Quenched free energy of a disordered Ising spin-glass chain in a field

Ising spins ± sit on an infinite chain. A step adds a spin, with weight x if it equals the last one or y if not, times u if it is +. Steps are independently of type A with (x, y) = (4, 1) or B with (x, y) = (1, 4), equally likely, and u = 2 throughout. Bound γ = lim ⟨ln Z⟩/N = −βf per step.

Bounds are rounded outwards (lower ones down, upper ones up), as are the least and greatest ratios below. Gaps come from the printed numbers.

The state is the last spin, + or −. From the old state (row) to the new (column), the transfer matrices are A = [8 1; 2 4] and B = [2 4; 8 1].

By Jensen, averaging Z itself bounds γ from above: (1/2)A + (1/2)B = [10 5; 10 5]/2 has the characteristic polynomial 2λ² − 15λ and top eigenvalue 15/2, so γ ≤ 2.0150. Multiplying each type's matrix by some c > 0 only adds ⟨ln c⟩ to γ, but can improve this annealed bound (Morita). Annealing shifts the types' frequencies to 0.533 and 0.467, and c = (7, 8) counters that. It gives [72 39; 78 36]/2, with eigenvalue (54 + 3√374)/2 ≈ 56.0086, and subtracting (1/2) ln 7 + (1/2) ln 8 leaves γ ≤ 2.0129. Such weights on runs of 2, 3 and 4 steps give 2.01227, 2.012102 and 2.012054. From below, ln Z is convex in the entries' logarithms, so each entry may be replaced by its geometric mean: [4 2; 4 2] has eigenvalue 6.0000, and γ ≥ 1.7917.

End the product of matrices with the column e = (3, 4), which doesn't change γ. A step M after the k steps W multiplies Z by a weighted mean of the ratios of WMe's components to We's, whatever came earlier. So the mean logarithms of the least and greatest ratio bound γ.
k = 0: Ae = (28, 22): 11/2 to 28/3; Be = (22, 28): 7 to 22/3. So (1/2) ln(11/2) + (1/2) ln 7 ≤ γ ≤ (1/2) ln(28/3) + (1/2) ln(22/3), or 1.825 ≤ γ ≤ 2.114.
k = 1: AAe = (246, 144): 72/11 to 123/14; ABe = (204, 156): 78/11 to 51/7; BAe = (144, 246): 72/11 to 123/14; BBe = (156, 204): 78/11 to 51/7. So (1/2) ln(72/11) + (1/2) ln(78/11) ≤ γ ≤ (1/2) ln(123/14) + (1/2) ln(51/7), or 1.918 ≤ γ ≤ 2.080.
k = 2: AAAe = (2112, 1068): 89/12 to 352/41; AABe = (1788, 1032): 43/6 to 298/41; ABAe = (1398, 1272): 233/34 to 106/13; ABBe = (1452, 1128): 121/17 to 94/13; BAAe = (1068, 2112): 89/12 to 352/41; BABe = (1032, 1788): 43/6 to 298/41; BBAe = (1272, 1398): 233/34 to 106/13; BBBe = (1128, 1452): 121/17 to 94/13. So 1.965 ≤ γ ≤ 2.053.
k = 3: AAAAe = (17964, 8496): 708/89 to 8.506; AAABe = (15336, 7704): 642/89 to 639/88; AABAe = (12456, 7884): 6.966 to 657/86; AABBe = (12744, 7416): 7.127 to 309/43; ABAAe = (10656, 10584): 7.622 to 441/53; ABABe = (10044, 9216): 7.184 to 384/53; ABBAe = (11574, 8136): 339/47 to 7.972; ABBBe = (10476, 8064): 336/47 to 873/121; BAAAe = (8496, 17964): 708/89 to 8.506; BAABe = (7704, 15336): 642/89 to 639/88; BABAe = (7884, 12456): 6.966 to 657/86; BABBe = (7416, 12744): 7.127 to 309/43; BBAAe = (10584, 10656): 7.622 to 441/53; BBABe = (9216, 10044): 7.184 to 384/53; BBBAe = (8136, 11574): 339/47 to 7.972; BBBBe = (8064, 10476): 336/47 to 873/121. The unrounded ratios give 1.987 ≤ γ ≤ 2.035.

Gaps are relative to the plain annealed bound's excess over the last row's midpoint, 0.0030.
k | sequences | γ ≥ | γ ≤ | gap | time
3 | 16 | 1.987 | 2.035 | 1600% | <0.01 s
4 | 32 | 1.999 | 2.025 | 867% | <0.01 s
5 | 64 | 2.005 | 2.019 | 467% | <0.01 s
6 | 128 | 2.0082 | 2.0158 | 253% | <0.01 s
7 | 256 | 2.0099 | 2.0141 | 140% | <0.01 s
8 | 512 | 2.0109 | 2.0132 | 77% | <0.01 s
10 | 2,048 | 2.01171 | 2.01236 | 22% | 0.01 s
12 | 8,192 | 2.01193 | 2.01213 | 6.7% | 0.05 s
14 | 32,768 | 2.012005 | 2.012062 | 1.9% | 0.2 s
16 | 131,072 | 2.012025 | 2.012042 | 0.57% | 0.7 s
18 | 524,288 | 2.0120311 | 2.0120360 | 0.16% | 3 s

The periodic chain AB = [24 33; 36 12] grows at 1.9850 per step, below γ. Long pure stretches, with eigenvalues 6 + √6 and (3 + √129)/2, give 2.0526, above γ.